The mixture A₃B₃ in a two-dimensional trap, with Coulomb forces

Three bosons A of mass 1 and three bosons B of mass 3 move in ℝ², each with p²/2m + ½mx² (ħ = ω = 1). A pair at distance r has V = 0.5/r for AA, V = 0.5/r for AB and V = 0.5/r for BB. E is the ground-state energy.

Bounds, including those on the pairs' levels, are rounded outwards (lower ones down, upper ones up). The gap and its percentage come from the printed numbers.

The total mass is 3 + 9 = 12. Post's identity makes H − 1 a sum of pair terms ½wp² + ½kr² + V, with k = mm′/12 and w = (m + m′)²/(12mm′). Bazley's projection certifies their levels.
pair | number | k | w | √(wk) | first order | level ≥
AA | 3 | 1/12 | 1/3 | 0.1667 | 0.1667 + 0.6267 | 0.5529
AB | 9 | 1/4 | 4/9 | 0.3333 | 0.3333 + 0.7675 | 0.8709
BB | 3 | 3/4 | 1/3 | 0.5000 | 0.5000 + 1.0854 | 1.2710
So E ≥ 1 + 3 × 0.5529 + 9 × 0.8709 + 3 × 1.2710 = 14.3098.

The internal kinetic energy of A₃ and B₃ can be reshared, since any normalized mix of pᵢ − P/N, pⱼ − P′/N′ and two species' relative momentum is conjugate to r, with P and P′ their total momenta. A share s from N bosons of total mass M gives like pairs w = 4s/M, and n unlike pairs √w = Σ√(s(N − 1)²/Mn) + √((M + M′)²/12MM′n). A gives 0.26 (was 1/4) to AA and 0.74 (was 3/4) to AB; B gives 0.25 (was 1/4) to AB and 0.75 (was 3/4) to BB (0.40 s to optimize).
pair | w, rounded down | √(wk) | first order | level ≥
AA | 0.26 × 4/3 ≥ 0.34666 | 0.1700 | 0.1700 + 0.6205 | 0.5556
AB | [√(0.74 × 4/27) + √(0.25 × 4/81) + √(4/81)]² ≥ 0.44147 | 0.3322 | 0.3322 + 0.7688 | 0.8700
BB | 0.75 × 4/9 ≥ 0.33333 | 0.5000 | 0.5000 + 1.0854 | 1.2710
Now E ≥ 1 + 3 × 0.5556 + 9 × 0.8700 + 3 × 1.2710 = 14.3098.

From above take exp(−½Σar²), with a = 0.014 for AA, 0.13 for AB and 0.37 for BB. A pair has ⟨r²⟩ = R and ⟨1/r⟩ = √(π/R), where R is its resistance in a network of conductances a. Modes within A have stiffness 3 × 0.014 + 3 × 0.13 = 0.432 and within B have stiffness 3 × 0.13 + 3 × 0.37 = 1.5. Energies are rounded up.
pair | R | (1/2)a(1/m + 1/m′) | (1/2)kR | ⟨V⟩ | all such pairs
AA | 2/0.432 ≈ 4.630 | 0.0140 | 0.1930 | 0.4119 | 1.8567
AB | (2/3)/0.432 + (2/3)/1.5 + 1/1.170 ≈ 2.842 | 0.0867 | 0.3553 | 0.5257 | 8.7093
BB | 2/1.5 ≈ 1.33333 | 0.1234 | 0.5000 | 0.7675 | 4.1727
With the centre of mass, E ≤ 15.7387.

So 14.3098 ≤ E ≤ 15.7387. The gap 1.4289 is 17% of the trial state's Σ|⟨V⟩| = 8.27, and resharing gained nothing. Gaussians of the unrounded widths overshoot the reshared levels by totals of 0.2602 for AA, 0.7979 for AB and 0.3645 for BB, leaving 0.0063 for the trial state's extra kinetic energy and rounding.

Scaling every V gives:
V for AB | A's share to AB | Post | reshared | upper
0.1/r | 0.77 | 8.171 | 8.172 | 8.279
2/r | 0.75 | 28.386 | 28.386 | 35.431